A Delsarte–Yudin test of an eigenspace embedding of the Clebsch graph as a ground state of exp(−4r²) on S⁹

N = 16 classical particles lie on the unit sphere in ℝ¹⁰, and r is the chord between two. The energy E sums exp(−4r²) over all 120 pairs, and E₀ is its minimum. The candidate is the vertices of the Clebsch graph, which is distance-regular with intersection array {5, 4; 1, 2}, projected on the eigenspace 1 of its adjacency matrix and normalized.

Bounds are rounded outwards (lower ones down, upper ones up). Unlike other decimals, differences from a bound (also as percentages) use its printed value.

A vertex has 5, 10 others at graph distances 1, 2. The eigenvalue equation for the inner products t_i at distance i reads 5t₁ = 1, 1 + 4t₂ = t₁, so they are 1/5, −1/5. Their squares sum to 8/5 over all vertices, which confirms the dimension 16/(8/5) = 10.

With t = x·y = 1 − r²/2, a pair has f(t) = exp(8t − 8). The zonal polynomials of S⁹ are P₁ = t, P₂ = (10t² − 1)/9, P₃ = (4t³ − t)/3, … Decimals are calculated from unrounded values, and then rounded.
t | partners n | f | P₂ | P₃
−1/5 | 10 | 6.7729×10⁻⁵ | −1/15 | 7/125
1/5 | 5 | 0.0016616 | −1/15 | −7/125
So E/N = ½ Σ n f = 0.004493. The candidate's structure factors S_k = 1 + Σ n P_k are S₁ = 0, S₂ = 0, S₃ = 32/25, so it's a 2-design. Any configuration's S_k are sums of squares, and for h = Σ c_k P_k,
2E/N = 16c₀ − h(1) + Σ n (f − h) + Σ_(k≥1) c_k S_k.
A bound needs h ≤ f and c₁, c₂, … ≥ 0.

Interpolating f at its own −1/5, −1/5, 1/5, 1/5 gives Newton coefficients 6.7729×10⁻⁵, 0.00054183, 0.0086069, 0.036657, and h = 0.0018209 + 0.011683 P₁ + 0.014344 P₂ + 0.027493 P₃. It proves E₀/N ≥ −0.01311, and misses the candidate by (c₃S₃)/2 ≈ 0.0176.

In an ideal 2-design, the 15 partners would have Σt = −1, Σt² = 3/5. Radau quadrature puts them at −1 and the root of 35t + 1, with weights 0.59, 14.41. The divided differences of f at −1, −1/35, −1/35 are
order 0: 1.1254×10⁻⁷, 0.00026692, 0.00026692
order 1: 0.00027465, 0.0021353
order 2: 0.0019154
Newton's products expand as
t + 1 = 1 + P₁
(t + 1)(t + 1/35) = 9/70 + (36/35) P₁ + (9/10) P₂
So h = 0.00052103 + 0.0022448 P₁ + 0.0017239 P₂. The slack f − h = (t + 1)(t + 1/35)² f⁽³⁾(ξ)/6 is nonnegative, like every derivative of f. Hence E₀/N ≥ (16c₀ − h(1))/2 ≈ (16 × 0.00052103 − 0.0044897)/2, and
0.00192 ≤ E₀/N ≤ 0.00450.

These bounds differ by 0.00258, which is 57% of the upper bound. Of the slack, 21.5% comes from t = −1/5 and 78.5% from t = 1/5. The candidate is not a ground state: numerical descent reaches a verified E/N ≤ 0.00214, which is below the candidate's E/N by 0.00235, or 91% of the gap. So 0.00192 ≤ E₀/N ≤ 0.00214.

Lower degrees give 0.0014 (degree 1, contacts at −0.067).